A lower bound worked in full for triplet SiCO with O–C–Si at 105°, (4e, 4o)

The model geometry, chosen for the triplet, is linear, with these bond lengths in Å: C–O 1.16; Si–C 1.82. From there the angle O–C–Si is set to 105°. H is the Coulomb Hamiltonian of 4 electrons in the 4 natural orbitals of a ³A″ CASSCF/def2-SVP solution, with 12 inner orbitals (11 a′, 1 a″) kept full.

Orbitals (Cs labels; main atomic weights):
1 (a″): π(C–O); O 2p 66%, C 2p 31%
2 (a″): Si 3pπ
3 (a′): in-plane π*(C–O); C 2p 54%, O 2p 23%
4 (a″): π*(C–O, Si–C); C 2p 61%, O 2p 25%

With E_pq = Σ_σ a†_pσ a_qσ, and leaving out the constant energy of the nuclei and inner orbitals, H = Σ h_pq E_pq + ½ Σ (pq|rs)(E_pq E_rs − δ_qr E_ps). The integrals below, rounded to whole millihartrees (mEh), define this finite model, whose lower bounds say nothing about the continuum. Those not related to them by permutation symmetry are zero.
h₁₁ = −1845, h₂₂ = −1037, h₃₃ = −1423, h₄₄ = −1273, h₁₂ = −92, h₁₄ = −88, h₂₄ = −191
(11|11) = 594, (22|22) = 346, (33|33) = 468, (44|44) = 556, (11|22) = 255, (11|33) = 421, (11|44) = 550, (22|33) = 255, (22|44) = 267, (33|44) = 443
(12|12) = 31, (13|13) = 12, (14|14) = 158, (23|23) = 5, (24|24) = 38, (34|34) = 21
(11|12) = 77, (11|14) = 101, (11|24) = 98, (12|14) = 56, (12|22) = −17, (12|24) = 25, (12|33) = 20, (12|44) = 55, (13|34) = −5, (14|22) = 1, (14|24) = 33, (14|33) = −14, (14|44) = 52, (22|24) = −21, (23|34) = 3, (24|33) = 54, (24|44) = 88

Enclose its lowest triplet energy E by a trial state and a certificate short enough to check.

Energy bounds are rounded outwards (lower ones down, upper ones up), and floors on eigenvalues and the certificate's constant are rounded down. Gaps come from the printed energies.

The determinant Φ with occupations |2110⟩ and parallel open spins has E₀ = 2h₁₁ + h₂₂ + h₃₃ + (11|11) + 2(11|22) + 2(11|33) + (22|33) − (12|12) − (13|13) − (23|23) = −3997. These orthogonal functions have its spin:
E₄₁²Φ/2, with coupling to Φ (14|14) = 158, lies −2h₁₁ + 2h₄₄ − (11|11) + (44|44) − 2(11|22) − 2(11|33) + 2(22|44) + 2(33|44) + (12|12) + (13|13) − (24|24) − (34|34) = 1158 above it
E₂₁E₄₁Φ, with coupling to Φ (12|14) = 56, lies −2h₁₁ + h₂₂ + h₄₄ − (11|11) + (22|22) − 2(11|22) − 2(11|33) + (22|33) + 2(22|44) + (33|44) + (12|12) + (13|13) − (24|24) − (34|34) = 996 above it
E₄₁E₄₂Φ, with coupling to Φ (14|24) = 33
E₂₁E₄₂Φ, with squared norm 2 and coupling to Φ −h₁₄ − (11|14) + 2(12|24) + (13|34) − (14|22) − (14|33) = 45
On Φ and these, H − E₀ has the lower triangle [0; 158, 1158; 56, −70, 996; 33, −5, −25, 955; 45, 24, 101, 105, 1027]. The coefficients 1, −0.14, −0.06, −0.03, −0.03 give E ≤ −3997 − 28.1276/1.0259 ≤ −4024.41. Full CI, which is numerically exact, gives E ≤ −4025.010, so the correlation energy E₀ − E is 28.010 mEh.

On 4 electrons, H is a sum over pairs of K = (h + h′)/3 + v, where h and h′ act on the pair's two electrons and v is their repulsion. A triplet has on average 2 singlet and 4 triplet pairs. Each costs at least K's lowest eigenvalue for its spin (the D condition). The normalized pair 11 has 2×(−1845)/3 + 594 = −636.0, and 12 has (−1845 − 1037)/3 + 255 ± 31. Here are K's blocks, as rounded lower triangles, each with a floor on its eigenvalues that was proved by exact elimination.
Singlet 11, 12, 14, 22, 24, 33, 44: [−636.0; 65.5, −674.7; 101.4, 90.3, −331.3; 31.0, −67.4, 35.4, −345.3; 79.2, −3.3, 57.3, −119.7, −465.0; 12.0, 0, −7.1, 5.0, 4.2, −480.7; 158.0, 46.7, 32.1, 38.0, 34.4, 21.0, −292.7] ≥ −764.2
Singlet 13, 23, 34: [−656.3; −10.7, −560.0; −48.3, −6.7, −434.7] ≥ −667.8
Triplet 12, 14, 24: [−736.7; −21.7, −647.3; 53.3, −8.7, −541.0] ≥ −753.7
Triplet 13, 23, 34: [−680.3; −10.7, −570.0; 38.3, 12.7, −476.7] ≥ −688.7
So E ≥ −2×764.2 − 4×753.7 = −4543.2, a gap of 1850% of the correlation energy.

Holes give the Q condition. The full shell has the Fock elements F₁₁ = −1845 + 594 + 2×255 − 31 + 2×421 − 12 + 2×550 − 158 = 1000, F₂₂ = −1037 + 346 + 2×255 − 31 + 2×255 − 5 + 2×267 − 38 = 789, F₃₃ = −1423 + 468 + 2×421 − 12 + 2×255 − 5 + 2×443 − 21 = 1245, F₄₄ = −1273 + 556 + 2×550 − 158 + 2×267 − 38 + 2×443 − 21 = 1586, F₁₂ = 85, F₁₄ = 19 and F₂₄ = 121, and the energy tr(h + F) = −958. Its 4 holes have −F for h and the same repulsion, and form 2 singlet and 4 triplet pairs.
Singlet 11, 12, 14, 22, 24, 33, 44: [−72.7; 68.8, −310.3; 133.9, 113.7, −154.0; 31.0, −64.1, 35.4, −180.0; 79.2, 19.7, 59.7, −86.7, −486.7; 12.0, 0, −7.1, 5.0, 4.2, −362.0; 158.0, 46.7, 64.6, 38.0, 67.4, 21.0, −501.3] ≥ −592.2
Singlet 13, 23, 34: [−315.3; −8.3, −418.0; −25.3, 16.7, −479.7] ≥ −487.0
Triplet 12, 14, 24: [−372.3; 1.7, −470.0; 30.3, −6.3, −562.7] ≥ −567.9
Triplet 13, 23, 34: [−339.3; −8.3, −428.0; 15.3, −10.7, −521.7] ≥ −524.1
So E ≥ −958 − 2×592.2 − 4×567.9 = −4414.0, a gap of 1389%.

Subtracting squares first does better. Let γ_pq = ⟨E_pq⟩ and Γ_pq,rs = Σ_στ ⟨a†_pσ a†_qτ a_sτ a_rσ⟩ = Γ_qp,sr = Γ_rs,pq in a real state, so that ⟨H⟩ = Σ h_pq γ_pq + ½ Σ (pr|qs) Γ_pq,rs. ‖B‖² is ⟨B†B⟩ summed over any spin components, P†_pq = a†_p↑a†_q↓ + a†_q↑a†_p↓ (one term if p = q), and σ_pq = a†_p σ a_q with Pauli's matrices.
s₁ = ‖P†₂₂ − 0.3P†₁₂‖² = 1.18 − 0.09γ₁₁ − 1.09γ₂₂ + 0.6γ₁₂ + 0.09Γ₁₂,₁₂ + 0.09Γ₁₂,₂₁ + 0.5Γ₂₂,₂₂ − 0.6Γ₁₂,₂₂
s₂ = ‖P†₁₄ + 0.45P†₁₂ + 0.35P†₁₁ + 0.1P†₄₄‖² = 2.5375 − 1.325γ₁₁ − 0.2025γ₂₂ − 1.01γ₄₄ − 0.315γ₁₂ − 0.9γ₁₄ − 0.9γ₂₄ + 0.06125Γ₁₁,₁₁ + 0.2025Γ₁₂,₁₂ + 0.2025Γ₁₂,₂₁ + Γ₁₄,₁₄ + Γ₁₄,₄₁ + 0.005Γ₄₄,₄₄ + 0.315Γ₁₁,₁₂ + 0.7Γ₁₁,₁₄ + 0.035Γ₁₁,₄₄ + 0.9Γ₁₂,₁₄ + 0.9Γ₁₂,₄₁ + 0.09Γ₁₂,₄₄ + 0.2Γ₁₄,₄₄
s₃ = ‖P†₁₁ + 0.16P†₄₄ + 0.12P†₁₂ + 0.08P†₂₄‖² = 1.0672 − 1.0144γ₁₁ − 0.0208γ₂₂ − 0.032γ₄₄ − 0.24γ₁₂ − 0.0192γ₁₄ − 0.0256γ₂₄ + 0.5Γ₁₁,₁₁ + 0.0144Γ₁₂,₁₂ + 0.0144Γ₁₂,₂₁ + 0.0064Γ₂₄,₂₄ + 0.0064Γ₂₄,₄₂ + 0.0128Γ₄₄,₄₄ + 0.24Γ₁₁,₁₂ + 0.16Γ₁₁,₂₄ + 0.16Γ₁₁,₄₄ + 0.0192Γ₁₂,₂₄ + 0.0192Γ₁₂,₄₂ + 0.0384Γ₁₂,₄₄ + 0.0256Γ₂₄,₄₄
s₄ = ‖E₁₃ − 0.07E₄₃‖² = 1.0049γ₃₃ + Γ₁₃,₃₁ + 0.0049Γ₃₄,₄₃ − 0.14Γ₁₃,₃₄
s₅ = ‖P†₂₂ + 0.25P†₁₁‖² = 1.0625 − 0.0625γ₁₁ − γ₂₂ + 0.03125Γ₁₁,₁₁ + 0.5Γ₂₂,₂₂ + 0.25Γ₁₁,₂₂
s₆ = ‖σ₁₁ − 0.82σ₁₄ + 0.13σ₄₁‖² = 3.0507γ₁₁ + 2.0172γ₄₄ − 4.92γ₁₄ − 3Γ₁₁,₁₁ − 1.3786Γ₁₄,₁₄ − 0.6893Γ₁₄,₄₁ + 4.14Γ₁₁,₁₄ + 0.6396Γ₁₁,₄₄
s₇ = ‖P†₁₁ − 0.57P†₁₂ + 0.12P†₄₄ − 0.11P†₁₄‖² = 1.6884 − 1.337γ₁₁ − 0.3249γ₂₂ − 0.0265γ₄₄ + 1.14γ₁₂ + 0.2464γ₁₄ − 0.1254γ₂₄ + 0.5Γ₁₁,₁₁ + 0.3249Γ₁₂,₁₂ + 0.3249Γ₁₂,₂₁ + 0.0121Γ₁₄,₁₄ + 0.0121Γ₁₄,₄₁ + 0.0072Γ₄₄,₄₄ − 1.14Γ₁₁,₁₂ − 0.22Γ₁₁,₁₄ + 0.12Γ₁₁,₄₄ + 0.1254Γ₁₂,₁₄ + 0.1254Γ₁₂,₄₁ − 0.1368Γ₁₂,₄₄ − 0.0264Γ₁₄,₄₄
s₈ = ‖E₁₄ + 0.5E₂₄ + 0.17E₄₁ + 0.16E₂₁‖² = 0.0545γ₁₁ + 1.25γ₄₄ + 0.16γ₁₄ + 0.0256Γ₁₂,₂₁ + 1.0289Γ₁₄,₄₁ + 0.25Γ₂₄,₄₂ + 0.32Γ₁₁,₂₄ + 0.34Γ₁₁,₄₄ + 0.16Γ₁₂,₂₄ + 0.0544Γ₁₂,₄₁ + 0.17Γ₁₂,₄₄ + Γ₁₄,₄₂
s₉ = ‖E₃₄ − 0.42E₃₂ − 0.07E₃₁‖² = 0.0049γ₁₁ + 0.1764γ₂₂ + γ₄₄ + 0.0588γ₁₂ − 0.14γ₁₄ − 0.84γ₂₄ + 0.0049Γ₁₃,₃₁ + 0.1764Γ₂₃,₃₂ + Γ₃₄,₄₃ + 0.0588Γ₁₃,₃₂ − 0.14Γ₁₃,₃₄ − 0.84Γ₂₃,₃₄
s₁₀ = ‖P†₁₂ − 0.14P†₁₁ + 0.12P†₂₄ + 0.04P†₄₄‖² = 2.05 − 1.0196γ₁₁ − 1.0144γ₂₂ − 0.016γ₄₄ + 0.28γ₁₂ − 0.24γ₁₄ − 0.0096γ₂₄ + 0.0098Γ₁₁,₁₁ + Γ₁₂,₁₂ + Γ₁₂,₂₁ + 0.0144Γ₂₄,₂₄ + 0.0144Γ₂₄,₄₂ + 0.0008Γ₄₄,₄₄ − 0.28Γ₁₁,₁₂ − 0.0336Γ₁₁,₂₄ − 0.0056Γ₁₁,₄₄ + 0.24Γ₁₂,₂₄ + 0.24Γ₁₂,₄₂ + 0.08Γ₁₂,₄₄ + 0.0096Γ₂₄,₄₄

In ⟨H⟩ − 79.2s₁ − 114s₂ − 377s₃ − 35.2s₄ − 104.4s₅ − 32.5s₆ − 13s₇ − 115s₈ − 23s₉ − 9s₁₀, these coefficients change:
constant: −1.18×79.2 − 2.5375×114 − 1.0672×377 − 1.0625×104.4 − 1.6884×13 − 2.05×9 ≥ −936.39
γ₁₁: −1845 + 0.09×79.2 + 1.325×114 + 1.0144×377 + 0.0625×104.4 − 3.0507×32.5 + 1.337×13 − 0.0545×115 − 0.0049×23 + 1.0196×9 ≈ −1376.84
γ₂₂: −1037 + 1.09×79.2 + 0.2025×114 + 0.0208×377 + 104.4 + 0.3249×13 − 0.1764×23 + 1.0144×9 ≈ −806.05
γ₃₃: −1423 − 1.0049×35.2 ≈ −1458.37
γ₄₄: −1273 + 1.01×114 + 0.032×377 − 2.0172×32.5 + 0.0265×13 − 1.25×115 − 23 + 0.016×9 ≈ −1377.62
γ₁₂: −184 − 0.6×79.2 + 0.315×114 + 0.24×377 − 1.14×13 − 0.0588×23 − 0.28×9 ≈ −123.82
γ₁₄: −176 + 0.9×114 + 0.0192×377 + 4.92×32.5 − 0.2464×13 − 0.16×115 + 0.14×23 + 0.24×9 ≈ 77.52
γ₂₄: −382 + 0.9×114 + 0.0256×377 + 0.1254×13 + 0.84×23 + 0.0096×9 ≈ −248.71
Γ₁₁,₁₁: 297 − 0.06125×114 − 0.5×377 − 0.03125×104.4 + 3×32.5 − 0.5×13 − 0.0098×9 ≈ 189.17
Γ₁₂,₁₂: 255 − 0.09×79.2 − 0.2025×114 − 0.0144×377 − 0.3249×13 − 9 ≈ 206.13
Γ₁₂,₂₁: 31 − 0.09×79.2 − 0.2025×114 − 0.0144×377 − 0.3249×13 − 0.0256×115 − 9 ≈ −20.81
Γ₁₃,₃₁: 12 − 35.2 − 0.0049×23 ≈ −23.31
Γ₁₄,₁₄: 550 − 114 + 1.3786×32.5 − 0.0121×13 ≈ 480.65
Γ₁₄,₄₁: 158 − 114 + 0.6893×32.5 − 0.0121×13 − 1.0289×115 ≈ −52.08
Γ₂₂,₂₂: 173 − 0.5×79.2 − 0.5×104.4 = 81.2
Γ₂₃,₃₂: 5 − 0.1764×23 ≈ 0.94
Γ₂₄,₂₄: 267 − 0.0064×377 − 0.0144×9 ≈ 264.46
Γ₂₄,₄₂: 38 − 0.0064×377 − 0.25×115 − 0.0144×9 ≈ 6.71
Γ₃₄,₄₃: 21 − 0.0049×35.2 − 23 ≈ −2.17
Γ₄₄,₄₄: 278 − 0.005×114 − 0.0128×377 − 0.0072×13 − 0.0008×9 ≈ 272.5
Γ₁₁,₁₂: 154 − 0.315×114 − 0.24×377 + 1.14×13 + 0.28×9 = 44.95
Γ₁₁,₁₄: 202 − 0.7×114 − 4.14×32.5 + 0.22×13 = −9.49
Γ₁₁,₂₂: 31 − 0.25×104.4 = 4.9
Γ₁₁,₂₄: 112 − 0.16×377 − 0.32×115 + 0.0336×9 ≈ 15.18
Γ₁₁,₄₄: 158 − 0.035×114 − 0.16×377 − 0.6396×32.5 − 0.12×13 − 0.34×115 + 0.0056×9 ≈ 32.29
Γ₁₂,₁₄: 196 − 0.9×114 − 0.1254×13 ≈ 91.77
Γ₁₂,₂₂: −34 + 0.6×79.2 = 13.52
Γ₁₂,₂₄: 50 − 0.0192×377 − 0.16×115 − 0.24×9 ≈ 22.2
Γ₁₂,₄₁: 112 − 0.9×114 − 0.1254×13 − 0.0544×115 ≈ 1.51
Γ₁₂,₄₂: 2 − 0.0192×377 − 0.24×9 ≈ −7.4
Γ₁₂,₄₄: 66 − 0.09×114 − 0.0384×377 + 0.1368×13 − 0.17×115 − 0.08×9 ≈ 22.77
Γ₁₃,₃₂: −0.0588×23 ≈ −1.35
Γ₁₃,₃₄: −10 + 0.14×35.2 + 0.14×23 ≈ −1.85
Γ₁₄,₄₂: 66 − 115 = −49
Γ₁₄,₄₄: 104 − 0.2×114 + 0.0264×13 ≈ 81.54
Γ₂₃,₃₄: 6 + 0.84×23 = 25.32
Γ₂₄,₄₄: 176 − 0.0256×377 − 0.0096×9 ≈ 166.26
Sharing each, unrounded, among its equal moments gives new integrals, and a new K.
Singlet 11, 12, 14, 22, 24, 33, 44: [−539.56; 2.60, −542.30; 11.56, 5.19, −489.58; 4.90, −19.63, 35.36, −374.97; 10.74, 20.32, 9.86, −88.32, −456.72; 12.00, 0, −7.07, 5.00, 4.24, −504.25; 32.29, 16.10, 75.93, 38.00, 58.94, 21.00, −373.40] ≥ −547.53
Singlet 13, 23, 34: [−547.38; −1.31, −498.86; −2.01, 25.21, −504.50] ≥ −547.48
Triplet 12, 14, 24: [−500.69; 3.68, −385.43; 1.88, 58.86, −470.14] ≥ −500.81
Triplet 13, 23, 34: [−500.76; 0.04, −500.75; 0.15, 0.11, −500.16] ≥ −500.81
So E ≥ −936.39 − 2×547.53 − 4×500.81 = −4034.69, a gap of 35%, and with the short trial state −4034.69 ≤ E ≤ −4024.41.

What each square buys, with the weights optimized afresh each time:
square | E ≥ with those up to it | E ≥ with all but it
s₁ | −4397 | −4065.1
s₂ | −4274 | −4098.4
s₃ | −4151.3 | −4229
s₄ | −4137.7 | −4072.2
s₅ | −4120.3 | −4080.8
s₆ | −4074.2 | −4110.3
s₇ | −4051.3 | −4049.1
s₈ | −4044.0 | −4044.2
s₉ | −4039.0 | −4041.4
s₁₀ | −4034.2 | −4039.0

A semidefinite program over all squares of aa, a†a† and a†a (DQG) certifies −4026.733 (a gap of 6.2%, in 0.02 s). Adding T1 and T2′, the sums of two squares of cubic operators whose three-electron terms cancel, gives −4025.011 (exact but for rounding).